Casimir inequalities for a spin-½ Heisenberg strip with three sites, one triangle and one square per cell

Each cell n ∈ ℤ has spins aₙ, bₙ and cₙ of length ½ (ħ = 1), and

H = Σₙ [aₙ·bₙ + aₙ·aₙ₊₁ + 2 aₙ·bₙ₊₁ − 2 (bₙ·cₙ + cₙ·aₙ₊₂) + bₙ·cₙ₊₁].

Bound the ground-state energy per cell, e, in exact rationals by adding angular momenta.

Bounds and percentage ranges are rounded outwards (lower ends down, upper ends up), but a fraction's decimal after ≈ is rounded to the nearest. The gap and percentages come from the printed bounds.

Averaged over n, let x = ⟨aₙ·bₙ⟩, y = ⟨aₙ·aₙ₊₁⟩, z = ⟨aₙ·bₙ₊₁⟩, u = ⟨bₙ·cₙ⟩, v = ⟨bₙ·cₙ₊₁⟩ and w = ⟨cₙ·aₙ₊₂⟩, so that e = x + y + 2z − 2u + v − 2w. A block here is two groups of spins, with one coupling inside each and one between them. The pairs in a group of total length A add up to [A(A + 1) − Σs(s + 1)]/2, and groups of lengths A ≥ B have a scalar product in [−B(A + 1), AB]. A block's lowest level is a linear inequality on the means, and a linear program combines these.

Single bonds give x ≥ −3/4, y ≥ −3/4, z ≥ −3/4, u ≤ 1/4, v ≥ −3/4 and w ≤ 1/4, so e ≥ −3/4 − 3/4 − 3/2 − 1/2 − 3/4 − 1/2 = −19/4 = −4.75.

Blocks of three spins:
- (a₁ + a₂ + b₂)² ≥ 3/4 (spin ½ or more) puts its three pairs' sum at or above (3/4 − 3×3/4)/2, so x + y + z ≥ −3/4 (the last optimum had −9/4).
- b₂·(a₁ + c₃) ≥ −½×(1 + 1), so z + v ≥ −1 (was −3/2).
Then e = (x + y + z) + (z + v) − 2u − 2w ≥ −3/4 − 1 − 1/2 − 1/2 = −11/4 = −2.75. An optimal point is x = −1/4, y = −1/4, z = −1/4, u = 1/4, v = −3/4, w = 1/4. Such blocks of four, five or six gain nothing in x, y, z, u, v and w alone.

All two-group blocks of up to six among nine consecutive spins (ordered a₁, b₁, c₁, a₂, …), with 24 unknowns, stay at −11/4.

From above, take products of blocks in which two groups at full length are coupled to their least total spin. The projection theorem gives the moments, and a bond between blocks has their product. Periods of 1, 2 and 3 cells were searched.
- Single spins, repeated every two cells: point a₁, b₁, c₁ up and a₂, b₂, c₂ down. Then x = 1/4, y = −1/4, z = −1/4, u = 1/4, v = −1/4 and w = 1/4, so e ≤ −7/4 = −1.75.
- Pairs: nothing lower was found.
- Up to four spins, repeated every two cells: couple a₁ + c₃ (spin 1) with b₂ to total spin ½, pointing up, so that, for example, ⟨a₁·b₂⟩ = −1/2, ⟨aᶻ₁⟩ = 1/3 and ⟨bᶻ₂⟩ = −1/6; likewise a₂ + c₄ with b₃, pointing down. Then x = 1/18, y = −1/9, z = −1/2, u = 1/18, v = −1/2 and w = 1/9, so e ≤ −17/9 ≈ −1.8889.

Numerically, weighted clusters of 13 spins certify e ≥ −2.373 (2 s for the best cluster tried), and a matrix-product state of bond dimension 32 certifies e ≤ −2.262 (2 s). The gap between the rational bounds −11/4 and −17/9 is 0.861, about 38% of |e| ≈ 2.262. By the numerical bounds, the rational lower bound's own error is 43 to 57% of that gap.

The matrix-product state has x = 0.162, y = −0.204, z = −0.551, u = 0.199, v = −0.317 and w = 0.201 (uncertified). Its excess over −11/4 is the sum of each inequality's slack times its multiplier:

inequality | slack | multiplier | product
x + y + z ≥ −3/4 | 0.157 | 1 | 0.157
z + v ≥ −1 | 0.132 | 1 | 0.132
u ≤ 1/4 | 0.051 | 2 | 0.102
w ≤ 1/4 | 0.049 | 2 | 0.098

These products, from the rounded means, add up to 0.489.